Freezing one spin at a time: a lower bound for an acyclic C₁₄H₁₆ dication in the Hubbard model

The neutral parent is C₁₄H₁₆, with the SMILES C=CC(=C)C=CC(=C)C=C(C=C)C=C. Its 14 carbons, numbered in that order, have one π orbital each, and the 13 bonds are 1–2–3–4, 5–6–7–8, 9–10–11–12, 13–14, 3–5, 7–9 and 10–13. The Hamiltonian is H = −t Σ hᵢⱼ + U Σ nᵢ↑nᵢ↓, where hᵢⱼ = Σσ (c†ᵢσ cⱼσ + h.c.) hops along a bond. Here t = 1 and U = 4, so energies are in units of t.

We bound E₀, the lowest energy of this finite lattice model with 12 π electrons, from below using only 14×14 matrices.

Bounds are rounded outwards (lower ones down, upper ones up), unless marked “about”. Gaps and percentages come from the printed numbers.

The Hückel levels are ±2.143, ±1.932, ±1.583, ±1, ±0.890, ±0.518 and ±0.331, so 12 free electrons close a shell below a gap of 0.187. Minimizing the one-body part and the interaction separately gives about −16.13. From above, the best determinant found, with Sᶻ = 1, gives −7.680 and a matrix-product state of bond dimension 200 gives E₀ ≤ −9.544, a correlation energy of 1.864.

Every multiplet has a state with six electrons of each spin. Write H = H↑ + H↓, where H↑ has the up spins' one-body terms and half of the interaction. The down electrons don't move in H↑ (a Falicov–Kimball model), so its minimum is found by freezing them on six atoms, raising those by 2, and filling the lowest six levels. H↓ has the same minimum. There are 3,003 patterns, in 1,839 symmetry classes, and all were bounded in interval arithmetic in 0.2 s. These are the lowest eight and the highest two. A bond is cut if just one of its ends holds a frozen electron.

frozen on | equivalent patterns | bonds cut | moving electrons there | energy ≥
{1, 6, 8, 9, 12, 14} | 1 | 8 | 0.68 | −5.4588
{2, 4, 5, 8, 12, 14} | 1 | 8 | 0.69 | −5.4370
{4, 5, 8, 10, 12, 14} | 1 | 9 | 0.73 | −5.4216
{1, 8, 9, 10, 12, 14} | 1 | 7 | 0.73 | −5.4133
{4, 8, 9, 10, 12, 14} | 1 | 7 | 0.74 | −5.4027
{1, 4, 6, 8, 9, 11} | 2 | 9 | 0.71 | −5.3863
{4, 5, 7, 8, 12, 14} | 1 | 7 | 0.71 | −5.3860
{2, 4, 8, 9, 12, 14} | 1 | 8 | 0.72 | −5.3837
{3, 5, 6, 7, 9, 10} | 1 | 5 | 1.06 | −4.2713
{2, 3, 7, 10, 11, 13} | 1 | 9 | 1.12 | −4.2063

With {1, 6, 8, 9, 12, 14} frozen, the filled levels are −1.842, −1.719, −1.021, −0.414, −0.342 and −0.120, and the next is 0.737. Before rounding, the filled levels add up to the table's first energy, so E₀ ≥ 2×(−5.4588) = −10.9176. That closes 79% of the distance from −16.13 to the upper bound and leaves 74% of the correlation energy.

Nothing yet makes the frozen and the moving electrons share one density, as the two spins do at Sᶻ = 0 in any multiplet. Adding Σ wᵢ(nᵢ↑ − nᵢ↓) to H↑ and subtracting it from H↓ leaves H unchanged, and keeps the halves mirror images. A moving electron now pays wᵢ and a frozen one −wᵢ. The table gives mean densities per spin and atom for the pattern above, each rounded on its own, and tuned values of w, with w₁ = 0.

equivalent atoms | frozen | moving | trial state | w
1 | 1 | 0.12 | 0.45 | 0
2 | 0 | 0.77 | 0.45 | 0.09
3 | 0 | 0.48 | 0.39 | 0.14
4 | 0 | 0.77 | 0.42 | −0.04
5 | 0 | 0.77 | 0.41 | 0.06
6 | 1 | 0.16 | 0.41 | 0.06
7 | 0 | 0.74 | 0.43 | 0.14
8 | 1 | 0.09 | 0.44 | −0.05
9 | 1 | 0.12 | 0.41 | 0.02
10 | 0 | 0.46 | 0.39 | 0.11
11, 13 | 0 | 0.67 | 0.45 | 0.09
12, 14 | 1 | 0.09 | 0.45 | 0

lowest patterns now | bonds cut | filled levels' sum ≥ | Σw over the pattern | energy ≥
{1, 2, 4, 5, 7, 10} | 10 | −4.7611 | 0.36 | −5.1211
{1, 3, 4, 6, 7, 10} | 9 | −4.7106 | 0.41 | −5.1206
{2, 4, 5, 6, 8, 9} | 8 | −4.9774 | 0.14 | −5.1174
{1, 3, 4, 6, 10, 12} | 9 | −4.8466 | 0.27 | −5.1166
{2, 4, 5, 6, 8, 11} | 8 | −4.9063 | 0.21 | −5.1163
{1, 2, 4, 5, 7, 11} | 9 | −4.7749 | 0.34 | −5.1149

So E₀ ≥ 2×(−5.1211) = −10.2422, and the gap shrinks by 49%, to 37% of the correlation energy. For other U and electron numbers N the same steps give:

U | N | a lowest pattern at w = 0 | bonds cut | E₀ ≥ | with tuned w | E₀ ≤ (determinant)
−4 | 12 | {2, 4, 5, 7, 11, 13} | 12 | −32.312 | −32.109 | −29.699
0.5 | 12 | {4, 8, 9, 10, 12, 14} | 7 | −15.110 | −14.938 | −14.807
2 | 12 | {4, 5, 8, 10, 12, 14} | 9 | −12.761 | −12.337 | −11.088
8 | 12 | {1, 2, 4, 5, 12, 14} | 6 | −9.220 | −8.347 | −5.259
16 | 12 | {1, 2, 4, 5, 12, 14} | 6 | −8.130 | −7.391 | −4.317
4 | 10 | {1, 4, 8, 12, 14} | 5 | −12.320 | −11.471 | −8.822
4 | 14 | {1, 3, 6, 8, 9, 11, 13} | 13 | −8.691 | −8.691 | −6.040